Electrons at fillings 1/5, 3/8 and 5/7 of a Landau level that is 75% n = 1 and 25% n = 0, above a metal gate

Spin-polarized electrons on the infinite plane are confined to a Landau level that is 75% n = 1 and 25% n = 0, with ν particles per flux quantum. Lengths are in magnetic lengths ℓ, and energies in e²/ℓ. A metal plane at distance 0.8 gives each charge an opposite image. The pair potential is v(r) = 1/r − 1/√(r² + 2.56), with transform v̂(k) = 2π(1 − exp(−1.6k))/k. The level's form factor is F = 1 − (3/8)x, with x = k². We bound ε, the least interaction energy per particle less the uniform mean field, in this projected model.

Bounds are rounded outwards: lower ones and their terms down, and upper ones (the trial states' energies) up. Gaps and percentages come from the printed numbers.

The guiding centres Rⱼ have a structure factor s = ⟨|Σⱼ exp(ik·Rⱼ)|²⟩/N ≥ 0, averaged over angles and without the mean density's peak. Write x = k² and [f] = ∫s f exp(−x/2) dx. A particle has on average aₘ = 2ν − 2(−1)ᵐ + [Lₘ] ≥ 0 partners of relative angular momentum m, with Laguerre's Lₘ(x). The statistics make aₘ = 0 for even m. Pairs of holes can't be negative in number either, so aₘ ≥ 8 − 4/ν for odd m. With U = (1 − (3/8)x)² v̂/(4π), ε = ε₀ + [U]/2, where ε₀ = −½∫U exp(−x/2) dx = −0.21864, rounded down. Since s ≥ 0, any W ≤ U has [W] ≤ [U]. A certificate is a W whose moment the constraints bound from below. Interval arithmetic proves each inequality for all x > 0.

Those are the pair constraints. For three-fermion operators O, ⟨O†O + OO†⟩ ≥ 0 gives matrix conditions on the same unknowns. T2 is for a pair with odd m and a hole with angular momentum j about it, up to some m + j. Its diagonal is aₘ/4 + [ψ] ≥ 1, where ψ = 2(i!/(i + l)!) xˡ Lᵢ⁽ˡ⁾(x)² exp(−x/2), i = min(m, j) and l = |m − j|. T1 is for three particles, up to some total angular momentum, and starts with 3a₁ + a₃ ≥ 16 − 16/(3ν).

ν = 1/5.
W = 0.183L₀ + 0.085L₁ + 0.075L₂ + 0.014L₃ = 0.357 − 0.277x + 0.117x²/2 − 0.014x³/6 ≤ U

x | 0.5 | 1 | 1.8 | 4 | 7.6 | 10 | 15
U | 0.3162 | 0.1559 | 0.0348 | 0.0600 | 0.6132 | 1.188 | 2.756
W | 0.2328 | 0.1362 | 0.0343 | 0.0357 | 0.6065 | 1.104 | 1.490

So [W] = 0.318 − 0.714ν + 0.085a₁ + 0.014a₃, and ε ≥ −0.21864 + 0.08760 = −0.13104.

ν = 3/8.
W = 0.1337L₀ + 0.0541L₁ + 0.0619L₂ + 0.0088L₃ = 0.2585 − 0.2043x + 0.0883x²/2 − 0.0088x³/6 ≤ U

x | 0.5 | 1 | 2 | 2.7 | 4 | 8 | 15
U | 0.3162 | 0.1559 | 0.0198 | 0.00004 | 0.0600 | 0.6994 | 2.756
W | 0.1672 | 0.0969 | 0.0148 | −0.0001 | 0.0538 | 0.6988 | 2.178

So [W] ≥ 0.08716 + 0.0277a₁ + 0.0088(3a₁ + a₃ − 16/9), and ε ≥ −0.21864 + 0.04358 = −0.17506.

ν = 5/7.
W = 0.1551L₀ + 0.0664L₁ + 0.0663L₂ + 0.0097L₃ = 0.2975 − 0.2281x + 0.0954x²/2 − 0.0097x³/6 ≤ U

x | 0.5 | 1 | 2.2 | 4 | 8.5 | 15
U | 0.3162 | 0.1559 | 0.0094 | 0.0600 | 0.8129 | 2.756
W | 0.1952 | 0.1155 | 0.0093 | 0.0448 | 0.8121 | 2.152

So [W] = 0.04824 + 0.0664(a₁ − 12/5) + 0.0097(a₃ − 12/5), and ε ≥ −0.21864 + 0.02412 = −0.19452.

Upper bounds come from Hartree–Fock states. Uniform occupation gives νε₀, and each density wave adds its direct energy less its exchange. Each crystal starts as named and is iterated towards self-consistency, which changes its pattern where marked.

State | ν = 1/5 | ν = 3/8 | ν = 5/7
uniform occupation | −0.0437 | −0.0819 | −0.1561
stripes | −0.0966 (period 4.7) | −0.1364 (period 4.2) | −0.1788 (period 4.4)
triangular Wigner crystal | −0.1139 | −0.1472 | −0.1854 (of holes)
triangular crystal of 2-particle bubbles | −0.1041 (relaxed to a honeycomb) | −0.1296 | −0.1711 (of holes)
triangular crystal of 3-particle bubbles | – | −0.1049 | −0.1801 (of holes, relaxed to another pattern)

Optimized lower bounds follow, first from the pair constraints up to a given m, and last with one group of them left out.

Constraints | ν = 1/5 | ν = 3/8 | ν = 5/7 | Time
s ≥ 0 alone | −0.2187 | −0.2187 | −0.2187 | –
m ≤ 1 | −0.2178 | −0.2187 | −0.2187 | 0.04 s
m ≤ 3 | −0.1301 | −0.1809 | −0.1945 | 0.05 s
m ≤ 5 | −0.1224 | −0.1777 | −0.1939 | 0.08 s
m ≤ 7 | −0.1215 | −0.1777 | −0.1937 | 0.07 s
m ≤ 11 | −0.1215 | −0.1761 | −0.1936 | 0.1 s
m ≤ 15 | −0.1214 | −0.1760 | −0.1935 | 0.1 s
m ≤ 19 | −0.1213 | −0.1759 | −0.1935 | 0.2 s
pairs and T1 to 15 | −0.1213 | −0.1734 | −0.1935 | 0.4 s
pairs and T2 to 4 | −0.1213 | −0.1759 | −0.1935 | 0.3 s
pairs and T2 to 10 | −0.1211 | −0.1670 | −0.1912 | 0.6 s
pairs and T1 to 15 and T2 to 16 | −0.1203 | −0.1666 | −0.1908 | 1.2 s
m ≤ 19 without the statistics' zeros | −0.1214 | −0.1803 | −0.1938 | –
m ≤ 19 without aₘ ≥ 0 | −0.1709 | −0.1814 | −0.1935 | –
m ≤ 19 without hole pairs | – | – | −0.2016 | –

With gaps relative to the best trial state's gain over uniform occupation:
At ν = 1/5, −0.1203 ≤ ε ≤ −0.1139 (9.1%); T1 and T2 close 14% of the gap that pairs leave.
At ν = 3/8, −0.1666 ≤ ε ≤ −0.1472 (30%); T1 and T2 close 32% of the gap that pairs leave.
At ν = 5/7, −0.1908 ≤ ε ≤ −0.1854 (18%); T1 and T2 close 33% of the gap that pairs leave.

The first amplitudes at the relaxations' optima are uncertified, and 0 means under 0.0005.

m | 1 | 3 | 5 | 7
pseudopotential Vₘ | 0.147 | 0.0518 | 0.0200 | 0.0110
ν = 1/5: aₘ with pair constraints | 0 | 0 | 0 | 0.83
with T1 and T2 | 0 | 0 | 0.23 | 1.46
in the best trial state | 0.01 | 0.17 | 0.71 | 1.38
ν = 3/8: aₘ with pair constraints | 0 | 1.37 | 4.63 | 0.56
with T1 and T2 | 0 | 2.39 | 2.20 | 1.20
in the best trial state | 0.46 | 1.80 | 2.13 | 1.34
ν = 5/7: aₘ with pair constraints | 2.40 | 2.40 | 3.49 | 3.83
with T1 and T2 | 2.40 | 2.60 | 3.48 | 2.95
in the best trial state | 2.45 | 2.76 | 3.12 | 3.10